Certifying the spin gap of a C₁₂H₁₂ hydrocarbon with one square in the Hubbard model

The molecule is C₁₂H₁₂, with the SMILES C=CC(C=C)=CC=C1C=CC1=C. Its 12 carbons, numbered in that order, have one π orbital each, and the 12 bonds are 1–2–3–4–5, 6–7–…–12, 3–6 and 8–11. The Hamiltonian is H = −t Σ hᵢⱼ + U Σ nᵢ↑nᵢ↓, where hᵢⱼ = Σσ (c†ᵢσ cⱼσ + h.c.) hops along a bond. Here t = 1 and U = 2, so energies are in units of t.

For 12 π electrons in this finite lattice model, E(S) is the lowest energy with total spin S. Which spin lies lowest, and by how much?

Bounds are rounded outwards (lower ones down, upper ones up). Gaps and percentages come from the rounded numbers.

The Hückel levels are ±2.299, ±1.974, ±1.143, ±1, ±0.652 and ±0.296, so 12 free electrons close a shell below a gap of 0.592. Atom by atom, the frontier orbitals are (0.38, 0.11, −0.35, 0.11, 0.38, −0.33, 0.25, 0.40, −0.15, −0.45, 0.01, 0.05) at −0.296 and (0.38, −0.11, −0.35, −0.11, 0.38, 0.33, 0.25, −0.40, −0.15, 0.45, 0.01, −0.05) at 0.296. Atoms 1, 3, 5, 7, 9 and 11 form one sublattice, against six in the other, so Lieb's theorem gives S = 0, but not the size of the gap. The table has the first four of the seven possible spins.

S | multiplets | free electrons | E(S) ≤ (Lanczos vector)
0 | 226,512 | −14.73 | −9.776
1 | 382,239 | −14.14 | −9.388
2 | 196,625 | −12.83 | −8.564
3 | 44,044 | −10.83 | −7.272

The trial states suggest Δ = E(1) − E(0) ≈ 0.388, but a positive lower bound on Δ needs a lower bound on E(1) above −9.776. We minimize ⟨H⟩ over moments for which ⟨A†B⟩ is a positive semidefinite matrix, and verify the dual solution in interval arithmetic. The sector enters as ⟨A†Z⟩ = 0 for Z = Σnᵢ − 12 and the total Sᶻ − S and S⁺, which annihilate a multiplet's top state. Moments are averaged over particle–hole conjugation and the symmetry (1↔5, 2↔4). Rung 0 draws A and B from 1, cᵢσ, nᵢ, nᵢ↑nᵢ↓, cᵢ↑cᵢ↓ and the spins Sᵢ, and each later rung adds a family, all together with adjoints, spin-rotated images and i ↔ j.

rung | added | moments | seconds | E(0) ≥ | E(1) ≥ | Δ ≥ | Δ ≤
0 | – | 228 and 402 | 0.2 | −14.728 | −14.136 | −4.360 | 5.340
1 | nᵢ↓cᵢ↑ on the 12 atoms | 296 and 544 | 0.3 | −10.315 | −9.955 | −0.179 | 0.927
2 | Sᶻᵢcⱼ↑ + S⁻ᵢcⱼ↓ on the 12 bonds | 546 and 1083 | 1.4 | −10.012 | −9.627 | 0.149 | 0.624
3 | Sᶻᵢcₖ↑ + S⁻ᵢcₖ↓ on the 13 pairs i, k two bonds apart | 997 and 2025 | 6.5 | −9.909 | −9.561 | 0.215 | 0.521
4 | c†ᵢσ cⱼσ′ and cᵢσ cⱼσ′ on the 12 bonds | 1286 and 2675 | 14 | −9.902 | −9.550 | 0.226 | 0.514
5 | c†ⱼ↓cᵢ↑cᵢ↓ on the 12 bonds | 1791 and 3739 | 31 | −9.882 | −9.516 | 0.260 | 0.494

Rung 2 is the first to prove Δ > 0, and the last bracket is 60% as wide as the expected gap. For the other spins, rung 1 without the condition on S⁺ gives E(S) ≥ −9.073 for all S ≥ 2. So the ground state is a singlet, and these bounds put every other spin at least 0.260 higher. The differences of each rung's two lower bounds, 0.360, 0.385, 0.348, 0.352 and 0.366 from rung 1 on, are only estimates. At rung 3, a rotation-invariant mixture with only ⟨S²⟩ ≥ 2 has 997 moments and gives E(1) ≥ −9.907, a loss of 0.346. Keeping Sᶻ = 1 but dropping the condition on S⁺ gives −9.562, a loss of 0.001.

Some uncertified moments at rung 5, beside the symmetry-averaged trial states', are:

moment | S = 0, optimum | S = 0, trial | S = 1, optimum | S = 1, trial
⟨Sᶻ₁⟩ | 0.000 | 0.000 | 0.164 | 0.191
⟨Sᶻ₂⟩ | 0.000 | 0.000 | −0.028 | −0.042
⟨Sᶻ₃⟩ | 0.000 | 0.000 | 0.124 | 0.153
⟨Sᶻ₆⟩ | 0.000 | 0.000 | 0.088 | 0.097
⟨Sᶻ₇⟩ | 0.000 | 0.000 | 0.043 | 0.039
⟨Sᶻ₈⟩ | 0.000 | 0.000 | 0.158 | 0.195
⟨Sᶻ₉⟩ | 0.000 | 0.000 | 0.027 | −0.036
⟨Sᶻ₁₀⟩ | 0.000 | 0.000 | 0.221 | 0.242
⟨h₁₂⟩ | 1.581 | 1.616 | 1.452 | 1.450
⟨h₂₃⟩ | 0.868 | 0.831 | 0.992 | 1.007
⟨h₃₆⟩ | 1.243 | 1.296 | 0.896 | 0.799
⟨h₆₇⟩ | 1.087 | 1.037 | 1.341 | 1.430
⟨h₇₈⟩ | 1.307 | 1.356 | 0.996 | 0.908
⟨h₈₉⟩ | 0.857 | 0.812 | 1.008 | 1.042
⟨h₈,₁₁⟩ | 0.634 | 0.614 | 0.656 | 0.635
⟨h₉,₁₀⟩ | 1.331 | 1.391 | 1.071 | 1.147
electrons per orbital at −0.652 | 1.861 | 1.868 | 1.774 | 1.851
electrons per orbital at −0.296 | 1.736 | 1.806 | 1.134 | 1.035
electrons per orbital at 0.296 | 0.264 | 0.194 | 0.866 | 0.965
electrons per orbital at 0.652 | 0.139 | 0.132 | 0.226 | 0.149

For other values of U the first rungs give these lower bounds on Δ.

U | E(0) ≤ | E(1) ≤ | difference | rung 1 | rung 2 | rung 3
1 | −11.991 | −11.516 | 0.475 | 0.253 | 0.379 | 0.407
4 | −6.730 | −6.475 | 0.255 | −0.728 | −0.164 | −0.010
8 | −3.890 | −3.764 | 0.126 | −0.853 | −0.294 | −0.066
16 | −2.043 | −1.984 | 0.059 | −0.581 | −0.213 | −0.032